Bottom of the lowest band, from local energies, in a square lattice with plane group p4mm

A particle in the infinite continuum has H = −∇² + V, where

V = 4 C₁
C₁ = cos 2x cos y + cos x cos 2y

Lengths are in units of a/2π and energies of (2πħ/a)²/2m, for a square of side a. Reciprocal vectors G = (h, j) have integer entries, and |G|² = h² + j². Bound the least energy E₀, which is measured from V's mean.

Bounds are rounded outwards (lower ones down, upper ones up). Percentages come from the printed numbers.

Term by term, V ≥ v = −(4×2) = −8. To improve on E₀ ≥ −8, write H = (∇ + ∇S)†·(∇ + ∇S) + ε, with S real and periodic. Here ε = V + ∇²S − |∇S|² is the local energy of exp(−S). The first term is nonnegative and annihilates exp(−S), so min ε ≤ E₀ ≤ max ε (Barta).

Build S from C₁. Each symmetrized wave C below has −∇²C = tC, so its coefficient in ∇Cᵢ·∇Cⱼ is that in CᵢCⱼ times (tᵢ + tⱼ − t)/2.

wave | t | size at most
C₁ | 5 | 2
C₂ = cos x cos y | 2 | 1
C₃ = cos 2x + cos 2y | 4 | 2
C₄ = cos 3x cos y + cos x cos 3y | 10 | 2
C₅ = cos 4x + cos 4y | 16 | 2
C₆ = cos 3x cos 3y | 18 | 1
C₇ = cos 4x cos 2y + cos 2x cos 4y | 20 | 2

C₁² = 1/2 + (1/2) C₂ + (1/4) C₃ + (1/2) C₄ + (1/4) C₅ + (1/2) C₆ + (1/4) C₇, so |∇C₁|² = 5/2 + 2 C₂ + (3/4) C₃ − (3/4) C₅ − 2 C₆ − (5/4) C₇

For S = s₁C₁, ε has mean −2.5 s₁², and its terms include C₁ times 4 − 5 s₁.

The coefficient 0.8 would make ∇²S cancel V. Tuned for a term-by-term estimate, S = 0.42 C₁ gives
ε = −0.441 + 1.9 C₁ − 0.3528 C₂ − 0.1323 C₃ + 0.1323 C₅ + 0.3528 C₆ + 0.2205 C₇.
The waves add up to at most 5.476 in size, so E₀ ≥ −5.92.

Tuned for the true minimum, S = 0.53 C₁ gives
ε = −0.70225 + 1.35 C₁ − 0.5618 C₂ − 0.210675 C₃ + 0.210675 C₅ + 0.5618 C₆ + 0.351125 C₇.
Subdivision proves −3.27 ≤ ε ≤ 2.8 everywhere.

Since min ε is concave in S, it can be maximized numerically, and then proved by subdivision. The listed waves join S in order of their terms' sizes in the last ε above. The shortfall is measured from the upper end of −2.3874 ≤ E₀ ≤ −2.3873, which Ritz's method and a Schur complement give in 506 fully symmetric functions (the ground state is positive, so it has that symmetry).

waves in S | rounded coefficient of C₁ | E₀ ≥ | relative shortfall | time
C₁ | 0.53 | −3.262 | 37% | 27 ms
+ C₂, C₇ | 0.51 | −2.735 | 15% | 45 ms
+ C₃, C₄, C₅, C₆ | 0.63 | −2.626 | 10% | 0.1 s
+ 7 more from the previous row's ε | 0.52 | −2.433 | 1.9% | 0.3 s

Add one wave to C₁ and optimize again. C₂ with a rounded coefficient of −0.54 gives E₀ ≥ −3.129 (removing 15% of the shortfall), C₃ with −0.12 gives −3.163 (11%), C₄ with 0.066 gives −3.104 (18%), C₅ with 0.025 gives −3.205 (6.5%), C₆ with 0.049 gives −3.060 (23%) and C₇ with 0.032 gives −2.791 (54%).

Second-order perturbation theory gives −4²×(1/2)/5 ≈ −1.600, which is provably too high, by about 33% of |E₀|.